Temple's bound for an excited level of H₆⁵⁺ as a trigonal antiprism

Nuclei 1–3 (charge 1) are at height z = 2, 2.4 from the z axis, at azimuths 0°, 120° and 240°; nuclei 4–6 (charge 1) are at height z = −2, 2.4 from the z axis, at azimuths 60°, 180° and 300°. They are held fixed. An electron in ℝ³, at distances r₁, …, r₆ from them, has H = −½Δ − 1/r₁ − … − 1/r₆ in atomic units. We enclose the lowest level E that transforms like z under D₃d, about the centroid, from a trial function's mean ⟨H⟩ and variance σ².

Bounds are rounded outwards (lower ones down, upper ones up), and gaps come from the printed numbers. Each basis's ⟨H⟩ and Eckart's numerator are rounded up, and ρ and Eckart's denominator down.

The point group D₃d makes all 6 sites equivalent. The distances, which the sums use unrounded, are
site | to 1 | to 2 | to 3 | to 4 | to 5 | to 6 | others' charge/distance, summed
1 | 0 | 4.16 | 4.16 | 4.66 | 6.25 | 4.66 | 1.07

All trial functions below have E's symmetry. If ρ is at most the next level of that symmetry, then ⟨(H−E)(H−ρ)⟩ ≥ 0, so E ≥ ⟨H⟩ − σ²/(ρ − ⟨H⟩) once ⟨H⟩ < ρ. Birman–Schwinger with N Sturmian shells on each of the 6 sites and a bounded tail certifies these floors under the first three such levels:
N | lowest | second | third | time
2 | −3.56 | −2.38 | −2.35 | 20 ms
4 | −2.03 | −1.38 | −1.16 | 20 ms
6 | −1.71 | −1.14 | −0.968 | 20 ms
8 | −1.66 | −1.07 | −0.955 | 50 ms
12 | −1.64 | −1.05 | −0.952 | 0.2 s
19 | −1.625 | −1.035 | −0.9509 | 4.9 s
So take ρ = −1.04.

As a first trial function u, add up
2e^(−0.1rᵢ²) + 10e^(−0.5rᵢ²) + 7e^(−3rᵢ²) for i = 1–3, and its negative for i = 4–6.
With T = −½Δ and V = T − H, normalized u has ⟨T⟩ = 0.546, ⟨V⟩ = 2.115, ‖Tu‖² = 1.011, 2⟨Tu,Vu⟩ = 3.717 and ⟨V²⟩ = 5.456. So ⟨H⟩ is in [−1.569, −1.568] and σ² = ‖Hu‖² − ⟨H⟩² ≈ 1.011 − 3.717 + 5.456 − 2.462, from unrounded integrals, is at most 0.288, which gives E ≥ −1.569 − 0.288/0.528 ≥ −2.12.

Now give each site Gaussians with exponents 0.01×2.5ʲ, j = 0–32 for s, 0–16 for p, 0–7 for d and 2–5 for f, and keep their combinations of that symmetry; the interval integrals take 13 s. Temple uses the Ritz vector, and Lehmann's bound is Temple's maximized over the basis, which grows in j or in angular momentum, whichever gives the smaller σ². The split is the percentage of σ² within 0.12 of a site, from 0.12 to 1.2, and beyond 1.2 (uncertified).
basis | size | ⟨H⟩ | σ² ≤ | split | Temple | Lehmann | its gap/(−E)
s, j≤4 | 5 | −1.539 | 0.300 | 36/50/14 | −2.15 | −1.93 | 24%
s, j≤7 | 8 | −1.586 | 0.209 | 78/12/10 | −1.97 | −1.84 | 16%
s, j≤11 | 12 | −1.587 | 0.0606 | 60/7/33 | −1.70 | −1.69 | 6.3%
s, j≤16 | 17 | −1.5872 | 0.0285 | 15/15/70 | −1.640 | −1.635 | 2.9%
sp, j≤16 | 51 | −1.62021 | 0.00690 | 51/6/43 | −1.6322 | −1.6302 | 0.62%
spd, j≤16 | 75 | −1.62230 | 0.00359 | 95/1/4 | −1.6285 | −1.6274 | 0.31%
spd, j≤21 | 80 | −1.622302 | 0.000540 | 64/5/31 | −1.62323 | −1.62315 | 0.052%
spd, j≤26 | 85 | −1.622302 | 0.000234 | 17/12/71 | −1.62271 | −1.62261 | 0.019%
spdf, j≤26 | 101 | −1.6223654 | 5.18×10⁻⁵ | 69/7/24 | −1.622455 | −1.622446 | 0.0050%
spdf, j≤32 | 107 | −1.6223654 | 1.93×10⁻⁵ | 16/19/65 | −1.622399 | −1.622391 | 0.0016%
In the last row Temple's bound is 1.93×10⁻⁵/0.582 ≈ 3.3×10⁻⁵ under ⟨H⟩, and beats the Sturmian floor −1.625.

Raising the top exponent from 23283 to 2.3×10⁶ divides σ² by 6.6 and lifts Temple's bound by 0.0053, while the unrounded ⟨H⟩ moves by 5×10⁻⁹.

Leaving out some of the 107 functions moves the two unrounded bounds as follows:
left out | ⟨H⟩ rises by | Lehmann falls by
j>11 | 5.1×10⁻⁶ | 0.013
exponents up to 0.025 | 3.0×10⁻⁷ | 6.3×10⁻⁷
p | 0.0026 | 0.0034
d | 0.0015 | 0.00080
f | 6.3×10⁻⁵ | 0.00016

The second level's floor from N = 2, −2.38, is under E itself and can't serve as ρ. With ρ = −1.38 from N = 4, Temple's last gap would be 8.0×10⁻⁵ in place of 3.3×10⁻⁵. Lehmann's method with two levels under ρ = −0.951 gives E ≥ −1.622384. Its floor for the second level of this symmetry, with the second Ritz value, puts that level in [−1.03331, −1.03245], which is [0.58905, 0.58994] above E. By Eckart's inequality, at most (⟨H⟩ − E)/(ρ − E) ≤ 1.9×10⁻⁵/0.582 ≤ 3.3×10⁻⁵ of the last Ritz vector's squared norm lies outside the true state. Altogether −1.622384 ≤ E ≤ −1.6223654.